Checking a proposed bound for the transverse-field Ising model on a graph of six sites and seven bonds

Each site has a spin ½ with Pauli matrices X, Y, Z, and a string is a product of these. A bound on the lowest eigenvalue E₀ is claimed by adding the numbered lines. Is the proof sound, and is the claim true?
  (a) H = Z₁Z₂ + Z₂Z₃ + Z₃Z₄ + Z₃Z₅ + Z₃Z₆ + Z₄Z₆ + Z₅Z₆ − 5X₁ − 5X₂ − 5X₃ − 5X₄ − 5X₅ − 5X₆
    (1) Z₃Z₄ + Z₃Z₆ + Z₄Z₆ ≥ −1, as the strings commute, and their product keeps the three terms from all being negative
    (2) −5X₁ − 5X₂ + Z₁Z₂ ≥ −√51, as these anticommute
    (3) −5X₃ + Z₂Z₃ ≥ −√26, as these anticommute
    (4) −5X₄ ≥ −5
    (5) −5X₅ + Z₃Z₅ ≥ −√26, as these anticommute
    (6) −5X₆ + Z₅Z₆ ≥ −√26, as these anticommute
    Claim: E₀ ≥ −6 − 3√26 − √51
  (b) H = 2Z₁Z₂ + Z₂Z₃ + 2Z₃Z₄ + 2Z₃Z₅ + Z₃Z₆ + Z₄Z₆ + Z₅Z₆ − 3X₁ − 3X₂ − X₃ − X₄ − X₅ − 3X₆
    (1) 2Z₃Z₅ + Z₃Z₆ + Z₅Z₆ ≥ −2, as one term is frustrated
    (2) −3X₁ + 2Z₁Z₂ ≥ −√13, as these anticommute
    (3) Z₂Z₃ ≥ −1
    (4) −X₃ ≥ −1
    (5) −X₄ + 2Z₃Z₄ ≥ −√5, as these anticommute
    (6) −X₅ ≥ −1
    (7) −3X₆ + Z₄Z₆ ≥ −√10, as these anticommute
    Claim: E₀ ≥ −5 − √5 − √10 − √13
  (c) H = −Z₁Z₂ − 3Z₂Z₃ − 3Z₃Z₄ − Z₃Z₅ − Z₃Z₆ − Z₄Z₆ − Z₅Z₆ − 2X₁ − 4X₂ − 2X₃ − 5X₄ − 4X₅ − 5X₆
    (1) −3Z₃Z₄ − Z₃Z₆ − Z₄Z₆ ≥ −3, as one term is frustrated
    (2) −2X₁ − Z₁Z₂ ≥ −√5, as these anticommute
    (3) −4X₂ − 3Z₂Z₃ ≥ −5, as these anticommute
    (4) −2X₃ ≥ −2
    (5) −5X₄ ≥ −5
    (6) −4X₅ − Z₃Z₅ ≥ −√17, as these anticommute
    (7) −5X₆ − Z₅Z₆ ≥ −√26, as these anticommute
    Claim: E₀ ≥ −15 − √5 − √17 − √26

Proved bounds are rounded outwards (lower ones down, upper ones up). Percentages come from the rounded numbers as printed.

(a) Line by line:
(1) (Z₃Z₄)(Z₃Z₆) = Z₄Z₆, so when the first two terms are negative the third is positive. The cheapest term to give up leaves −1.
(2) X₁ and X₂ commute, and leave the cross term 2(−5X₁)(−5X₂) = 50X₁X₂. The square is 51 + 50X₁X₂, so the minimum is −√101, not −√51.
(3) (−5X₃ + Z₂Z₃)² = 26, so the minimum is −√26.
(4) (−5X₄)² = 25, so the minimum is −5.
(5) (−5X₅ + Z₃Z₅)² = 26, so the minimum is −√26.
(6) (−5X₆ + Z₅Z₆)² = 26, so the minimum is −√26.
The left sides add up to H. With line (2) corrected, the argument proves only E₀ ≥ −1 − √101 − √26 − 5 − √26 − √26 = −6 − 3√26 − √101 ≥ −31.3470, against the claimed −6 − 3√26 − √51 ≈ −28.4385.

For an upper bound, take these blocks side by side (unnormalized, with Z = 1 on ↑):
  |↑↑⟩ + |↑↓⟩ + |↓↑⟩ + |↓↓⟩ on sites 1 and 2, with ⟨X₁⟩ = ⟨X₂⟩ = 1, ⟨Z₂⟩ = ⟨Z₁Z₂⟩ = 0
  4|↑↑↑⟩ + 5|↑↑↓⟩ + 5|↑↓↑⟩ + 5|↑↓↓⟩ + 5|↓↑↑⟩ + 5|↓↑↓⟩ + 5|↓↓↑⟩ + 4|↓↓↓⟩ on sites 3, 5 and 6, with ⟨X₃⟩ = ⟨X₅⟩ = ⟨X₆⟩ = 90/91, ⟨Z₃⟩ = ⟨Z₆⟩ = 0, ⟨Z₃Z₅⟩ = ⟨Z₃Z₆⟩ = ⟨Z₅Z₆⟩ = −9/91
  |↑⟩ + |↓⟩ on site 4, with ⟨X₄⟩ = 1, ⟨Z₄⟩ = 0
A term's mean is the product of its parts' means in the blocks. This gives ⟨H⟩ = −9/91 − 9/91 − 9/91 − 5 − 5 − 5·(90/91) − 5 − 5·(90/91) − 5·(90/91) = −2742/91 ≤ −30.1318. That is below the claimed bound, so the claim is false.

Hence −31.3470 ≤ E₀ ≤ −30.1318, a gap of 4.0% of the trial energy's depth below the spectrum's mean (at 0). Numerically (uncertified) E₀ ≈ −30.3243, so the lower bound has 84% of the slack.

(b) Line by line:
(1) (Z₃Z₅)(Z₃Z₆) = Z₅Z₆, so when the first two terms are negative the third is positive. The cheapest term to give up leaves −2.
(2) (−3X₁ + 2Z₁Z₂)² = 13, so the minimum is −√13.
(3) (Z₂Z₃)² = 1, so the minimum is −1.
(4) (−X₃)² = 1, so the minimum is −1.
(5) (−X₄ + 2Z₃Z₄)² = 5, so the minimum is −√5.
(6) (−X₅)² = 1, so the minimum is −1.
(7) (−3X₆ + Z₄Z₆)² = 10, so the minimum is −√10.
The left sides add up to H − (−3X₂), not to H. With the missing term bounded by its size, the argument proves only E₀ ≥ −2 − √13 − 1 − 1 − √5 − 1 − √10 − 3 = −8 − √5 − √10 − √13 ≥ −17.0039, against the claimed −5 − √5 − √10 − √13 ≈ −14.0039.

For an upper bound, take these blocks side by side:
  4|↑↑⟩ + 4|↑↓⟩ + 6|↓↑⟩ + 3|↓↓⟩ on sites 1 and 2, with ⟨X₁⟩ = 72/77, ⟨X₂⟩ = 68/77, ⟨Z₂⟩ = 27/77, ⟨Z₁Z₂⟩ = −27/77
  |↑↑⟩ + |↑↓⟩ + 7|↓↑⟩ + 2|↓↓⟩ on sites 3 and 5, with ⟨X₃⟩ = 18/55, ⟨Z₃⟩ = −51/55, ⟨X₅⟩ = 6/11, ⟨Z₅⟩ = 9/11, ⟨Z₃Z₅⟩ = −9/11
  3|↑↑⟩ + 4|↑↓⟩ + |↓↑⟩ + |↓↓⟩ on sites 4 and 6, with ⟨X₄⟩ = 14/27, ⟨Z₄⟩ = 23/27, ⟨X₆⟩ = 26/27, ⟨Z₆⟩ = ⟨Z₄Z₆⟩ = −7/27
This gives ⟨H⟩ = 2·(−27/77) + (27/77)·(−51/55) + 2·(−51/55)·(23/27) + 2·(−9/11) + (−51/55)·(−7/27) − 7/27 + (9/11)·(−7/27) − 3·(72/77) − 3·(68/77) − 18/55 − 14/27 − 6/11 − 3·(26/27) = −8596/605 ≤ −14.2082. That is below the claimed bound, so the claim is false.

Hence −17.0039 ≤ E₀ ≤ −14.2082, a gap of 20% of the trial energy's depth below the spectrum's mean (at 0). Numerically E₀ ≈ −14.4473, so the lower bound has 91% of the slack.

(c) Line by line:
(1) (−Z₃Z₄)(−Z₃Z₆) = Z₄Z₆, so when the first two terms are negative the third is negative too. The least value is −5, not −3.
(2) (−2X₁ − Z₁Z₂)² = 5, so the minimum is −√5.
(3) (−4X₂ − 3Z₂Z₃)² = 25, so the minimum is −5.
(4) (−2X₃)² = 4, so the minimum is −2.
(5) (−5X₄)² = 25, so the minimum is −5.
(6) (−4X₅ − Z₃Z₅)² = 17, so the minimum is −√17.
(7) (−5X₆ − Z₅Z₆)² = 26, so the minimum is −√26.
The left sides add up to H. With line (1) corrected, the argument proves only E₀ ≥ −5 − √5 − 5 − 2 − 5 − √17 − √26 = −17 − √5 − √17 − √26 ≥ −28.4582, against the claimed −15 − √5 − √17 − √26 ≈ −26.4582.

For an upper bound, take these blocks side by side:
  |↑⟩ + |↓⟩ on site 1, with ⟨X₁⟩ = 1, ⟨Z₁⟩ = 0
  5|↑↑↑⟩ + 3|↑↑↓⟩ + 2|↑↓↑⟩ + 3|↑↓↓⟩ + 3|↓↑↑⟩ + 2|↓↑↓⟩ + 3|↓↓↑⟩ + 5|↓↓↓⟩ on sites 2, 3 and 4, with ⟨X₂⟩ = ⟨X₄⟩ = 42/47, ⟨Z₂⟩ = ⟨Z₃⟩ = ⟨Z₄⟩ = 0, ⟨X₃⟩ = 38/47, ⟨Z₂Z₃⟩ = ⟨Z₃Z₄⟩ = 21/47
  |↑↑⟩ + |↑↓⟩ + |↓↑⟩ + |↓↓⟩ on sites 5 and 6, with ⟨X₅⟩ = ⟨X₆⟩ = 1, ⟨Z₅⟩ = ⟨Z₆⟩ = ⟨Z₅Z₆⟩ = 0
This gives ⟨H⟩ = −3·(21/47) − 3·(21/47) − 2 − 4·(42/47) − 2·(38/47) − 5·(42/47) − 4 − 5 = −1097/47 ≤ −23.3404. That does not contradict the claim.

On any set of mutually anticommuting strings P, Σ⟨P⟩² ≤ 1, because the operator Σ⟨P⟩P has the mean Σ⟨P⟩² and squares to that same number. These inequalities can be added with weights. The weighted sets
  3 × {Z₁Z₂, X₁}
  6 × {Z₂Z₃, X₂}
  2 × {Z₂Z₃, X₃}
  1 × {Z₃Z₄, X₃}
  7 × {Z₃Z₄, X₄}
  3 × {Z₃Z₅, X₅}
  3 × {Z₃Z₆, X₆}
  3 × {Z₄Z₆, X₆}
  2 × {Z₅Z₆, X₅}
  1 × {Z₅Z₆, X₆}
add up to 3⟨Z₁Z₂⟩² + 8⟨Z₂Z₃⟩² + 8⟨Z₃Z₄⟩² + 3⟨Z₃Z₅⟩² + 3⟨Z₃Z₆⟩² + 3⟨Z₄Z₆⟩² + 3⟨Z₅Z₆⟩² + 3⟨X₁⟩² + 6⟨X₂⟩² + 3⟨X₃⟩² + 7⟨X₄⟩² + 5⟨X₅⟩² + 7⟨X₆⟩² ≤ 31. By Cauchy–Schwarz, with each squared coupling divided by its coefficient in that sum,
  ⟨H⟩² ≤ 31·(1/3 + 9/8 + 9/8 + 1/3 + 1/3 + 1/3 + 1/3 + 4/3 + 16/6 + 4/3 + 25/7 + 16/5 + 25/7) = 85033/140,
so E₀ ≥ −24.6451. The claim is true, though its proof was not sound.

Hence −24.6451 ≤ E₀ ≤ −23.3404, a gap of 5.6% of the trial energy's depth below the spectrum's mean (at 0). Numerically E₀ ≈ −23.8509, so the lower bound has 61% of the slack.